An infinite capped chair honeycomb sheet of SnH, with a cell of 8.7 bohr and model ions

The sheet has two axes of 8.7 bohr at 120°, and each cell holds Sn at ±(1/3, 2/3, 0.8) and H at ±(1/3, 2/3, 4.05), given as two fractions of those axes and a height z in bohr. The atoms are clamped model ions, with Z = 4, r_c = 1.1 for Sn, and Z = 1, r_c = 0 for H (a bare nucleus). They repel as point charges, and attract an electron by −Z[erf(2r/r_c + 2) + erf(2r/r_c − 2)]/2r. Electrons, N = 10 per cell, move in all of three-dimensional space with kinetic energy p²/2 and repulsion 1/r (atomic units). Bound the ground-state energy per cell, e, in the limit of large periodic supercells.

Bounds are rounded outwards (lower ones down, upper ones up). Gaps and percentages come from the printed numbers.

From below. Replace the repulsion by erf(r/s)/r with s = 2, which is smaller and has a positive Fourier transform. Its energy then lies above its tangent at any reference charge (Onsager). Neutralize each ion by Gaussian clouds ∝ exp(−r²/w²), with the charges Sn 2.2 (w = 2.2) + 1.8 (w = 2.3); H 0.6 (w = 0.6) + 0.4 (w = 1.4). The electrons become independent, and a cloud of charge q adds q erf(r/√(w² + s²))/r to its ion's potential, which makes it short-ranged:

r | 0.6 | 1 | 2 | 4 | 6
Sn | 0.82 | −0.15 | −0.67 | −0.060 | −0.0032
H | −1.2 | −0.52 | −0.10 | −0.0031 | ≈ 0

The constants per cell are −N/(s√π) = −2.821 for the electrons' self-energy, −5.278 for the clouds', and 0.809 from the leftover repulsions Σqq′ erfc(d/√(w² + w′² + s²))/d between sites at distance d. They come from these pairs, at unrounded d:

pair | d | number per cell | energy
Sn–H | 3.250 | 2 | 0.361
Sn–Sn | 5.272 | 3 | 0.428
Sn–H | 6.982 | 6 | 0.007
Sn–Sn | 8.700 | 6 | 0.012
others | – | – | 0.0008

Neumann walls can only lower the levels, so cut space at a centred slab of thickness 16. Outside it the potential exceeds −0.0038, so nothing there lies below the Fermi level, −0.131. Each screened ion's potential is negative from the walls on, so adding its mirror images lowers the potential inside and makes it periodic. Those bands are certified with 2035 cosine and plane waves, where a Schur complement for the others costs 0.085, and on 81 k-points, where concavity in k costs 0.014. With both allowances they sum to at least −2.833, and the occupied ones, with all but the farthest waves' part of that complement, are:

band | near k = 0 | sampled range | electrons | energy
1 | −0.448 | −0.448 to −0.386 | 2 | −0.837
2 | −0.339 | −0.386 to −0.339 | 2 | −0.716
3 | −0.238 | −0.241 to −0.238 | 2 | −0.479
4 | −0.131 | −0.238 to −0.131 | 2 | −0.438
5 | −0.131 | −0.202 to −0.131 | 2 | −0.334
The energies total −2.804. Concavity, the farthest waves and rounding take off another 0.029.

From above. Take Bloch orbitals that vanish on the walls (1914 waves, periodic parts frozen around each of 25 k-points). Confining the electric field to the slab can only raise its energy (Thomson), which bounds the electrostatics by an Ewald sum over mirror images, whose cores only repel. The freezing damps exchange at separation r by no more than a factor 1 − (r/20)², and what lies beyond is negative and dropped.

trial state | kinetic | ions and Hartree ≤ | exchange ≤ | e ≤ | time
unpolarized | 3.176 | −8.717 | −2.385 | −7.92 | 18 s

The lower bound depends on the clouds as follows, each with its own s. The sums list the three constants in the order above, and gaps are relative to the trial state's exchange energy.

clouds | s | constants + bands | e ≥ | gap to −7.92, over 2.385 | time
points (w = 0) | 2.8 | −2.015 − 6.851 + 0.320 − 2.510 | −11.06 | 132% | 59 s
Sn 4 (w = 2.2); H 1 (w = 0.94) | 2 | −2.821 − 5.351 + 0.761 − 2.713 | −10.13 | 93% | 58 s
Sn 2.2 (w = 2.2) + 1.8 (w = 2.3); H 0.6 (w = 0.6) + 0.4 (w = 1.4) | 2 | −2.821 − 5.278 + 0.809 − 2.833 | −10.13 | 93% | 59 s

At fixed clouds, s trades two losses, measured here in the best trial state: the dropped repulsion erfc(r/s)/r, mirror images included, and the energy of the density's fluctuations about its mean.

s | dropped repulsion | fluctuations | constants + bands | e ≥
0.9 | 0.211 | 4.07 | −6.269 − 6.189 + 0.416 − 0.564 | −12.61
1.4 | 0.492 | 2.04 | −4.030 − 5.788 + 0.552 − 1.343 | −10.61
2 | 0.966 | 1.08 | −2.821 − 5.278 + 0.809 − 2.833 | −10.13
2.5 | 1.47 | 0.700 | −2.257 − 4.863 + 1.105 − 4.281 | −10.30
3 | 2.05 | 0.485 | −1.881 − 4.475 + 1.481 − 5.858 | −10.74

The walls can also be moved in. The spreads are the electrons' uncertified rms z.

slab | potential outside ≥ | e ≥ (Neumann) | spread | e ≤ (Dirichlet) | spread
13 | −0.055 | −10.16 | 2.52 | −7.88 | 2.40
14 | −0.024 | −10.14 | 2.50 | −7.91 | 2.43
16 | −0.0038 | −10.13 | 2.47 | −7.92 | 2.46

So −10.13 ≤ e ≤ −7.92, a gap of 0.221 per electron. Per cell it is 93% of the trial exchange energy and 28% of the upper bound's size. Narrowing the slab to 13 costs 0.03 below and 0.04 above. At s = 2 the two losses make up 43.7% and 48.9% of the gap, and the band sum's allowances 4.5%, which leaves 2.9% for the rest.